Anticommutation bounds for Ising bonds with mixed axes on an 11-site fragment of the face-centred cubic lattice

With Pauli matrices X, Y, Z on 11 sites, H is the sum of
XᵢXⱼ on i–j = 1–2, 1–3, 1–4, 1–5, 2–8, 3–9, 4–10, 5–11, 6–8, 6–10, 7–9, 7–11
2ZᵢZⱼ on i–j = 2–4, 2–6, 3–5, 3–7, 4–6, 5–7, 8–10, 9–11
Bound its lowest eigenvalue E₀.

Bounds, including those on the stars' eigenvalues, are rounded outwards (lower ones down, upper ones up). Percentages come from the printed bounds.

The 20 terms alone give E₀ ≥ −12×1 − 8×2 = −28. If strings P anticommute in pairs, (Σ cP)² = Σ c². Split H into such groups, and add up their minima:
  X₁X₃ + 2Z₃Z₅ ≥ −√5
  X₁X₄ + 2Z₄Z₆ ≥ −√5
  X₂X₈ + 2Z₈Z₁₀ ≥ −√5
  X₃X₉ + 2Z₃Z₇ ≥ −√5
  X₄X₁₀ + 2Z₂Z₄ ≥ −√5
  X₆X₁₀ + 2Z₂Z₆ ≥ −√5
  X₇X₉ + 2Z₅Z₇ ≥ −√5
  X₇X₁₁ + 2Z₉Z₁₁ ≥ −√5
  the 4 terms left, one by one, ≥ −4
So E₀ ≥ −4×1 − 8×√5 ≥ −21.889.

Halving some terms between two groups does better:
  X₁X₂ + Z₂Z₄ ≥ −√2
  X₁X₃ + Z₃Z₇ ≥ −√2
  X₁X₄ + Z₂Z₄ ≥ −√2
  X₁X₅ + 2Z₃Z₅ ≥ −√5
  X₂X₈ + 2Z₈Z₁₀ ≥ −√5
  X₃X₉ + 2Z₉Z₁₁ ≥ −√5
  X₄X₁₀ + Z₄Z₆ ≥ −√2
  X₅X₁₁ + Z₅Z₇ ≥ −√2
  X₆X₈ + 2Z₂Z₆ ≥ −√5
  X₆X₁₀ + Z₄Z₆ ≥ −√2
  X₇X₉ + Z₃Z₇ ≥ −√2
  X₇X₁₁ + Z₅Z₇ ≥ −√2
So E₀ ≥ −8×√2 − 4×√5 ≥ −20.258.

Or split H into stars, each with half of each of one site's bonds. Their lowest eigenvalues are at least −2 for {1}, −2.237 for {2…7} and −1.415 for {8,9,10,11}, so E₀ ≥ −21.082.

From above, take a stabilizer state with X₁X₂ = X₁X₃ = X₁X₄ = X₁X₅ = X₂X₈ = X₃X₉ = X₄X₁₀ = X₅X₁₁ = X₆X₈ = X₇X₉ = −1. Then X₆X₁₀ = X₁X₂·X₁X₄·X₂X₈·X₄X₁₀·X₆X₈ = −1 and X₇X₁₁ = X₁X₃·X₁X₅·X₃X₉·X₅X₁₁·X₇X₉ = −1. The other 8 terms average 0, as each anticommutes with one of these (Z₂Z₄ with X₁X₂, Z₂Z₆ with X₁X₂, Z₃Z₅ with X₁X₃, Z₃Z₇ with X₁X₃, Z₄Z₆ with X₁X₄, Z₅Z₇ with X₁X₅, Z₈Z₁₀ with X₂X₈, Z₉Z₁₁ with X₃X₉). So E₀ ≤ −12×1 = −12.

A Lanczos vector on 2048 states certifies E₀ ≤ −14.98044. Relative to that upper bound, the groups are 35% off, the stars 41% and the stabilizer state 20%. A moment bound minimizes ⟨H⟩ requiring only ⟨O†O⟩ ≥ 0, for O in the span of 1 and:
  the 33 single Paulis (21 moments after symmetry): E₀ ≥ −22.001, 47% off
  the 20 terms, knowing only which anticommute (Lovász): E₀ ≥ −20.001, 34% off
  the terms, with their true products (42 moments): E₀ ≥ −15.705, 4.8% off
  + all strings on a site or bond (156 moments, 0.1 s): E₀ ≥ −15.227, 1.6% off
  + products of touching terms (221 moments, 0.2 s): E₀ ≥ −14.98045, <0.001% off
  + products of any two terms (631 moments, 2 s): E₀ ≥ −14.98045, <0.001% off

Uncertified means of each type of term:
term | Lovász | last relaxation | a ground state
XX | −0.600 | −0.818 | −0.818
ZZ | −0.800 | −0.323 | −0.323